A one-dimensional cluster A₂BC with contact forces

The real line holds two bosons A of mass 2, one particle B of mass 2 and one particle C of mass 1. H = Σpᵢ²/2mᵢ + Σgᵢⱼδ(xᵢ − xⱼ) over six pairs (ħ = 1), where g(AA) = 1, g(AB) = −1, g(AC) = −1 and g(BC) = −1. Is A₂BC stable, and where is the bottom E of its spectrum?

Decimal bounds, including those on the margin of stability, are rounded outwards (lower ones down, upper ones up). Percentages come from the printed bounds.

A pair of reduced mass μ has the cusp exp(−κ|x|), with κ = −μg: κ(AA) = −1 × 1 = −1, κ(AB) = 1 × 1 = 1, κ(AC) = 1 × 2/3 = 2/3 and κ(BC) = 1 × 2/3 = 2/3. So AB is bound at −½ × 1 × 1 = −1/2, AC is bound at −½ × 2/3 × 1 = −1/3 and BC is bound at −½ × 2/3 × 1 = −1/3.

Hall–Post: the internal kinetic energy is the sum of the pairs' relative ones with weights (mᵢ + mⱼ)/7, and each weight divides that pair's energy. Dropping the AA repulsion leaves E ≥ −2 × (1/2)/(4/7) − 2 × (1/3)/(3/7) − (1/3)/(3/7) = −49/12 ≥ −4.0834.

Barta: E is at least the least Hψ/ψ of any positive ψ. The product ψ of the six cusps cancels every δ, and decays in each gap at the rate a = Σκ of the pairs spanning it. With vᵢ = −∂ᵢ ln ψ/mᵢ, the six orderings up to reflection have
ordering | a | v | Hψ/ψ = −Σ½mv² | probability
AABC | 2/3, 10/3, 2 | −1/3, −4/3, 2/3, 2 | −1/9 − 16/9 − 4/9 − 2 = −13/3 | 4/57
AACB | 2/3, 10/3, 8/3 | −1/3, −4/3, 2/3, 4/3 | −1/9 − 16/9 − 2/9 − 16/9 = −35/9 | 1/19
ABAC | 2/3, 4/3, 2 | −1/3, −1/3, −1/3, 2 | −1/9 − 1/9 − 1/9 − 2 = −7/3 | 10/57
ABCA | 2/3, 4/3, 2/3 | −1/3, −1/3, 2/3, 1/3 | −1/9 − 1/9 − 2/9 − 1/9 = −5/9 | 10/19
ACAB | 2/3, 4/3, 8/3 | −1/3, −2/3, −2/3, 4/3 | −1/9 − 2/9 − 4/9 − 16/9 = −23/9 | 5/38
BAAC | 8/3, 4/3, 2 | −4/3, 2/3, −1/3, 2 | −16/9 − 4/9 − 1/9 − 2 = −13/3 | 5/114
The least value, in AABC and BAAC, proves E ≥ −13/3 ≥ −4.3334. The probabilities go as 1/Πa, and averaging gives E ≤ −33/19 ≤ −1.7368.

The v need not be a gradient. Squaring ∂ᵢ + mᵢvᵢ proves E ≥ −max Σ½mv² whenever the separation speeds of two neighbours, before and after their exchange, add up to at least −2g: −2 for AA, 2 for AB, 2 for AC and 2 for BC. The optimum rounds to this, with v reversed and negated in mirror images.
ordering | v | Σ½mv²
AABC | −0.07, −1.07, 0.37, 1.55 | 2.48795
AACB | −0.11, −1.11, 0.27, 1.09 | 2.46875
ABAC | −0.79, −0.34, 0.22, 1.84 | 2.4809
ABCA | −1.03, −0.34, 0.66, 1.04 | 2.4759
ACAB | −0.84, −0.69, −0.07, 1.24 | 2.48615
BAAC | −0.94, 0.61, −0.39, 1.46 | 2.4736
In ABAC, for instance, AB has 0.45 + 1.55 = 2 with BAAC, BA has 0.56 + 1.44 = 2 with AABC and AC has 1.62 + 0.38 = 2 with ABCA. Hence E ≥ −2.48795.

For an upper bound, let the rate in a gap depend freely on the two groups that it separates: a = 1.3 for A–ABC, 2.5 for B–A₂C, 1.8 for C–A₂B, 3.1 for A₂–BC and 1.9 for AB–AC.
ordering | probability, rounded to sum to 1 | v | Σ½mv² | contacts Σga
AABC | 0.1310 | −0.65, −0.9, 0.65, 1.8 | 3.275 | 1.3 − 3.1 − 1.8 = −3.6
AACB | 0.0943 | −0.65, −0.9, 0.6, 1.25 | 2.975 | 1.3 − 3.1 − 2.5 = −4.3
ABAC | 0.2137 | −0.65, −0.3, 0.05, 1.8 | 2.135 | −1.3 − 1.9 − 1.8 = −5
ABCA | 0.2959 | −0.65, −0.3, 0.6, 0.65 | 1.115 | −1.3 − 1.9 − 1.3 = −4.5
ACAB | 0.1539 | −0.65, −0.6, −0.3, 1.25 | 2.255 | −1.3 − 1.9 − 2.5 = −5.7
BAAC | 0.1112 | −1.25, 0.3, 0.05, 1.8 | 3.275 | −2.5 + 1.9 − 1.8 = −2.4
The unrounded entries give E ≤ −2.2145, and sums of 3, 8 and 24 such functions, with identical particles told apart and then symmetrized, give −2.2327, −2.2865 and −2.2931 (1.1 s).

Against E ≤ −2.2931, relative gaps are 78% for Hall–Post, 89% for Barta and 8.1% for the unrounded v, whose bound is −2.4793 (10 ms). Dropping the AA repulsion lowers that to −2.976. Uncertified, the optimum's multipliers (and the trial state) give probability 0.171 (0.241) to ABCA, 0.194 (0.216) to ABAC and 0.142 (0.163) to ACAB, the trial state's three likeliest orderings, while ⟨δ⟩ is 0.17 (0.45) for AA, 1.10 (1.09) for AB, 0.93 (0.90) for AC and 1.07 (1.05) for BC.

The same bound on the fragments gives thresholds of at least −1.5496 for A + ABC, at least −0.8889 for C + A₂B, −5/6 for AB + AC, at least −0.6724 for B + A₂C and −1/3 for A₂ + BC. So A₂BC is stable, by at least 0.7435, or about 32% of |E|.